Concavity between exact solutions for a hindered plane rotor

(a) A plane rotor has H = −d²/dθ² + V with V = −1/2 − (17/3) cos θ − (1/2) cos 2θ, on 2π-periodic functions and in units of its rotational constant. E₀ is its lowest energy among states odd in θ. Enclose E₀ using nearby potentials whose lowest states are known in closed form.
(b) As in (a), with V = −9/2 − 17 cos θ − (9/2) cos 2θ.

Bounds, including those on roots, are rounded outwards (lower ones down, upper ones up). Gaps and percentages come from the rounded numbers as printed.

(a) Writing ψ = f(θ) sin θ turns H into −∇² + V on f, where ∇²f = f″ + 2f′ cot θ, with weight sin²θ, and V gains the constant 1. With c = cos θ ∈ [−1, 1] and the constant 1 included, V = −c² − 17c/3 + 1.

Let λ be the coefficient of c in V, here −17/3. The lowest level E(λ) is a minimum of linear functions, so it is concave. With φ = e^c,
  Hφ = [(λ + 3)c]φ
  H(cφ) = [(λ + 5)c² + 3c − 2]φ
  H(c²φ) = [(λ + 7)c³ + 8c² − 4c − 2]φ
  H(c³φ) = [(λ + 9)c⁴ + 15c³ − 6c² − 6c]φ
At λ = −2N − 3, H keeps polynomials of degree N in c, times φ. The N + 1 eigenfunctions so found have at most N nodes in 0 < θ < π, so they are the lowest.

N = 0, λ = −3: E = 0.

N = 1, λ = −5: the matrix [[0, −2], [−2, 3]] has the characteristic polynomial (E + 1)(E − 4), with lowest root −1.

N = 2, λ = −7: the matrix [[0, −2, −2], [−4, 3, −4], [0, −2, 8]] has the characteristic polynomial (E − 4)(E² − 7E − 20), with lowest root 7/2 − √129/2, between −2.179 and −2.1789.

N = 3, λ = −9: the matrix [[0, −2, −2, 0], [−6, 3, −4, −6], [0, −4, 8, −6], [0, 0, −2, 15]] has the characteristic polynomial E⁴ − 26E³ + 149E² + 288E − 2016, with lowest root between −3.4646 and −3.4645.

The chord from N = 1 to 2 lies under the curve, so E₀ ≥ (2/3)(−1) + (1/3)(−2.179) ≥ −1.393. The chord from N = 3 to 2, continued, lies over it: E₀ ≤ (5/3)(−2.1789) − (2/3)(−3.4646) ≤ −1.3217. The chord from N = 0 to 1, continued, lies over it: E₀ ≤ (4/3)(−1) ≤ −1.3333.

A trial state does better. Take f = 1 + 2c + 3c²/2, so that f′ = (−3c − 2) sin θ. Averaging over the normalized measure, ⟨cⁿ⁺²⟩/⟨cⁿ⟩ = (n + 1)/(n + 4) and odd moments vanish, so ⟨c²⟩ = 1/4, ⟨c⁴⟩ = 1/8 and ⟨c⁶⟩ = 5/64. Then
  norm = ⟨9c⁴/4 + 6c³ + 7c² + 4c + 1⟩ = 9/32 + 7/4 + 1 = 97/32
  kinetic = ⟨−9c⁴ − 12c³ + 5c² + 12c + 4⟩ = −9/8 + 5/4 + 4 = 33/8
  potential = ⟨−9c⁶/4 − 75c⁵/4 − 155c⁴/4 − 113c³/3 − 50c²/3 − 5c/3 + 1⟩ = −45/256 − 155/32 − 25/6 + 1 = −6287/768
and E₀ ≤ (33/8 − 6287/768)/(97/32) = −3119/2328 < −1.3397.

So −1.3930 ≤ E₀ ≤ −1.3397, a gap of 1.0% of the height above the bottom of the well (5.29). Numerically (uncertified) E₀ ≈ −1.37788. On the same scale the lower bound misses it by 0.29%, and the upper bounds −1.3217, −1.3333 and −1.3397 by 1.1%, 0.84% and 0.72%.

(b) With c = cos θ ∈ [−1, 1] and the constant 1 included, V = −9c² − 17c + 1.

Let λ be the coefficient of c in V, here −17. With φ = e^(3c),
  Hφ = [(λ + 9)c − 8]φ
  H(cφ) = [(λ + 15)c² − 5c − 6]φ
  H(c²φ) = [(λ + 21)c³ − 12c − 2]φ
  H(c³φ) = [(λ + 27)c⁴ + 7c³ − 18c² − 6c]φ
At λ = −6N − 9, H keeps polynomials of degree N in c, times φ.

N = 0, λ = −9: E = −8.

N = 1, λ = −15: the matrix [[−8, −6], [−6, −5]] has the characteristic polynomial E² + 13E + 4, with lowest root −13/2 − 3√17/2, between −12.6847 and −12.6846.

N = 2, λ = −21: the matrix [[−8, −6, −2], [−12, −5, −12], [0, −6, 0]] has the characteristic polynomial E³ + 13E² − 104E − 432, with lowest root between −17.5274 and −17.5273.

N = 3, λ = −27: the matrix [[−8, −6, −2, 0], [−18, −5, −12, −6], [0, −12, 0, −18], [0, 0, −6, 7]] has the characteristic polynomial E⁴ + 6E³ − 411E² − 208E + 15840, with lowest root between −22.4782 and −22.4781.

The chord from N = 1 to 2 lies under the curve, so E₀ ≥ (2/3)(−12.6847) + (1/3)(−17.5274) ≥ −14.299. The chord from N = 3 to 2, continued, lies over it: E₀ ≤ (5/3)(−17.5273) − (2/3)(−22.4782) ≤ −14.2267. The chord from N = 0 to 1, continued, lies over it: E₀ ≤ (4/3)(−12.6846) − (1/3)(−8) ≤ −14.2461.

A rough trial state does no better. Take f = 1 + 8c + 10c², so that f′ = (−20c − 8) sin θ. Averaging over the normalized measure, ⟨cⁿ⁺²⟩/⟨cⁿ⟩ = (n + 1)/(n + 4) and odd moments vanish, so ⟨c²⟩ = 1/4, ⟨c⁴⟩ = 1/8 and ⟨c⁶⟩ = 5/64. Then
  norm = ⟨100c⁴ + 160c³ + 84c² + 16c + 1⟩ = 25/2 + 21 + 1 = 69/2
  kinetic = ⟨−400c⁴ − 320c³ + 336c² + 320c + 64⟩ = −50 + 84 + 64 = 98
  potential = ⟨−900c⁶ − 3140c⁵ − 3376c⁴ − 1412c³ − 197c² − c + 1⟩ = −1125/16 − 422 − 197/4 + 1 = −8649/16
and E₀ ≤ (98 − 8649/16)/(69/2) = −7081/552 < −12.8278.

So −14.2990 ≤ E₀ ≤ −14.2461, a gap of 0.45% of the height above the bottom of the well (11.7). Numerically (uncertified) E₀ ≈ −14.28453. On the same scale the lower bound misses it by 0.12%, and the upper bounds −14.2267, −14.2461 and −12.8278 by 0.49%, 0.33% and 12%.